A two-dimensional donor with Rashba and Dresselhaus couplings, in a Zeeman field

In effective atomic units, H = ½p² + 2σ_xp_y − ½σ_z − 1/r, with Pauli matrices σ. The Rashba and Dresselhaus constants are 1 and 1, with x along [110]. Enclose E, the second level with J_z = L_z + σ_z/2 ≡ 1/2 mod 2, in the 2D continuum.

Bounds, including intermediate ones, are rounded outwards (lower ones down, upper ones up). Gaps and percentages come from the printed numbers.

Without the attraction, H₀ has the lowest band ½p² − √((2p_y)² + 0.5²). At its minimum the spin makes an angle with the field whose cosine is 0.125, and the energy is E₀ = −2²/2 − 0.5²/8 = −65/32.

Giving 0.125p² to the attraction puts its second level in this sector, n = 3/2, at −(2/9)/0.25. Then the band of H₀ − 0.125p² starts at −2²/1.5 − 0.75·0.5²/8 ≥ −2.6902. Together, E ≥ −3.5791.

To prove E ≥ ε, show that H − ε has at most one negative eigenvalue. For a share t of the kinetic energy, write H − ε = [t(p² + λ²)/2 − 1/r] + W. The bracket is diagonal in the Sturmians, which are Coulomb functions with the common exponent λ and ⟨1/r⟩ = 1. Its entries are tλn − 1, with n = radial nodes + |m| + ½, so only the first few are negative. If W ≥ 0, then W ≥ WP(PWP)⁻¹PW for any projector P (Aronszajn), and with P on a few Sturmians that leaves a finite matrix.

Now P takes all Sturmians with n ≤ N. The upper bound is Rayleigh–Ritz's in the same shells, with its own λ, and both are checked in interval arithmetic.
N | functions | λ | t | lower | upper | gap/binding | seconds, given λ
3/2 | 4 | 2.4 | 0.19 | −3.13 | −0.7 | 10 | 0.009
5/2 | 9 | 2.4 | 0.15 | −2.82 | −1.27 | 6.5 | 0.009
9/2 | 25 | 2.4 | 0.096 | −2.55 | −1.90 | 2.7 | 0.01
13/2 | 49 | 2 | 0.089 | −2.41 | −2.12 | 1.2 | 0.01
19/2 | 100 | 2 | 0.069 | −2.318 | −2.228 | 0.38 | 0.02
27/2 | 196 | 2 | 0.06 | −2.2798 | −2.2638 | 0.067 | 0.04
39/2 | 400 | 2 | 0.058 | −2.27149 | −2.27068 | 0.0034 | 0.2
49/2 | 625 | 2 | 0.058 | −2.271085 | −2.271035 | 2.1e-4 | 0.5
The binding energy obeys 0.239785 ≤ E₀ − E ≤ 0.239835, and relative gaps use its lower end. The earlier lower bound falls short of the best upper one by 546% (shared kinetic energy).

Keeping only the lowest angular momenta, at N = 27/2 and the same λ, with t searched afresh:
max abs(m) | its weight in ψ at N = 49/2 (uncertified) | lower | upper
0 | 0.1450 | −3.8 | −0.7
1 | 0.1305 | −3.03 | −1.48
2 | 0.1543 | −2.78 | −1.91
3 | 0.1165 | −2.64 | −2.09
4 | 0.1319 | −2.55 | −2.17

The best Ritz function's moments (uncertified) are ⟨1/r⟩ ≈ 0.487, ⟨r⟩ ≈ 2.99, ⟨σ_xp_y⟩ ≈ −1.94 and ⟨σ_z⟩ ≈ 0.167.

Other levels, bounded the same way:
sector | level | lower | upper | level − E ≥ | ≤
J_z ≡ −1/2 mod 2 | 1 | −3.85652 | −3.85650 | −1.58549 | −1.58541
J_z ≡ 1/2 mod 2 | 1 | −4.20734 | −4.20733 | −1.93631 | −1.93624

Varying a factor on the coupling:
factor | E₀ | binding at least | at most
0.3 | −0.5 | 0.27482 | 0.27483
0.7 | −1.044 | 0.26777 | 0.26778
1 | −65/32 | 0.23978 | 0.23984